Barta's bound for the Heisenberg model on a 16-site fragment of the honeycomb lattice

For 16 spins 1/2, H = Σ Sᵢ·Sⱼ over 17 bonds: 1–2, 1–4, 2–5, 3–4, 3–10, 4–11, 5–6, 5–12, 6–13, 7–8, 7–14, 9–10, 11–12, 12–15, 13–14, 13–16, 15–16. Bound the lowest energy E with total Sᶻ = 0, and the step from E to the lowest energy with Sᶻ = 1.

Bounds are rounded outwards (lower ones down, upper ones up) unless marked “about”. Errors and the step's range come from the printed bounds.

Rotating the sublattice {1,3,5,7,9,11,13,15} by π about z (Marshall) makes every exchange element −1/2, so E ≥ min Hψ/ψ for any ψ > 0 on the 12,870 configurations with 8 spins down. By Lieb–Mattis the ground state has spin (8 − 8)/2 = 0, so E is its energy. If a counts antiparallel bonds, ψ = 1 has Hψ/ψ = 4.25 − a. As a is at most 17 and averages 17×2×8×8/(16×15) = 136/15, −12.75 ≤ E ≤ −4.816.

Take ψ = tᵃ with t = 1.37. Exchanging an antiparallel bond's spins adds −½t^(the change in a) to the diagonal energy. The worst configuration at each a:
a | configurations | down spins of the worst | Hψ/ψ
17 | 2 | {1,3,5,7,9,11,13,15} | −4.25 − ½(2t⁻¹ + 4t⁻² + 10t⁻³ + t⁻⁴) ≥ −8.132
16 | 4 | {1,3,5,8,9,11,13,15} | −3.75 − ½(t + 2t⁻¹ + 3t⁻² + 9t⁻³ + t⁻⁴) ≥ −7.857
15 | 26 | {2,3,5,7,9,11,13,15} | −3.25 − ½(t² + 5t⁻¹ + 4t⁻² + 5t⁻³) ≥ −8.052
14 | 130 | {1,3,6,7,9,11,13,15} | −2.75 − ½(t³ + 1 + 6t⁻¹ + 3t⁻² + 3t⁻³) ≥ −8.108
13 | 390 | {1,4,6,8,10,12,14,15} | −2.25 − ½(2t² + 1 + 8t⁻¹ + 2t⁻²) ≥ −8.080
12 | 902 | {1,4,6,7,10,11,13,15} | −1.75 − ½(t³ + t² + 2t + 5t⁻¹ + 3t⁻²) ≥ −7.969
11 | 1650 | {1,4,6,7,9,11,13,15} | −1.25 − ½(2t³ + t² + 2t + 4t⁻¹ + 2t⁻²) ≥ −8.123
10 | 2280 | {1,4,6,8,9,11,13,15} | −0.75 − ½(2t³ + t² + 4t + 2t⁻¹ + t⁻²) ≥ −7.997
9 | 2438 | {2,3,5,7,9,12,14,15} | −0.25 − ½(3t³ + 2t² + 2t + t⁻¹ + t⁻²) ≥ −7.986
8 | 2154 | {2,3,5,7,10,12,14,15} | 0.25 − ½(4t³ + 2t² + 2t) ≥ −8.140
7 | 1590 | {2,5,7,9,10,11,12,14} | 0.75 − ½(4t³ + 2t² + t) ≥ −6.955
6 | 846 | {3…8,11,12} | 1.25 − ½(4t³ + 2t²) ≥ −5.770
5 | 354 | {1…8} | 1.75 − ½(t⁴ + 2t³ + 2t²) ≥ −4.460
4 | 74 | {3,4,5,6,9,10,11,12} | 2.25 − ½(4t³) ≥ −2.893
3 | 30 | {1…6,9,10} | 2.75 − ½(t⁴ + 2t³) ≥ −1.583
So E ≥ −8.140. Raising t worsens the row a = 8, and lowering it a = 17. Numerically, those values of a hold 0.41% and 8.2% of the true state's weight.

For comparison, H is the sum of the stars of 1, 2 and 3 bonds around {1,3,5,7,9,11,13,15}, with the minima −(1 + 2)/4, −(2 + 2)/4 and −(3 + 2)/4, so E ≥ −0.75 − 5×1 − 2×1.25 = −8.25.

The eigenvector certifies −7.23408 ≤ E ≤ −7.23407. Barta's and Rayleigh's bounds, each optimized, with parameters counted after symmetry and errors relative to that upper end:
  tᵃ (1 parameter): −8.135 (12%) and −6.862 (5.1%)
  a factor per bond (9 parameters, 0.1 s): −7.921 (9.5%) and −7.032 (2.8%)
  + pairs at distance 2 (20 parameters, 0.3 s): −7.770 (7.4%) and −7.122 (1.5%)
  + all pairs (56 parameters, 2 s): −7.460 (3.1%) and −7.197 (0.51%)
Rayleigh's best t is about 1.637, and at its unrounded value Barta's bound is about −12.8.

With 7 spins down, such functions give [−7.294, −7.065]. So by them alone the singlet–triplet gap lies between −7.294 + 7.197 = −0.097 and −7.065 + 7.46 = 0.395, which doesn't even show its sign. That sector's eigenvector certifies [−7.07870, −7.07869], and the two eigenvectors narrow the difference to [0.15537, 0.15539].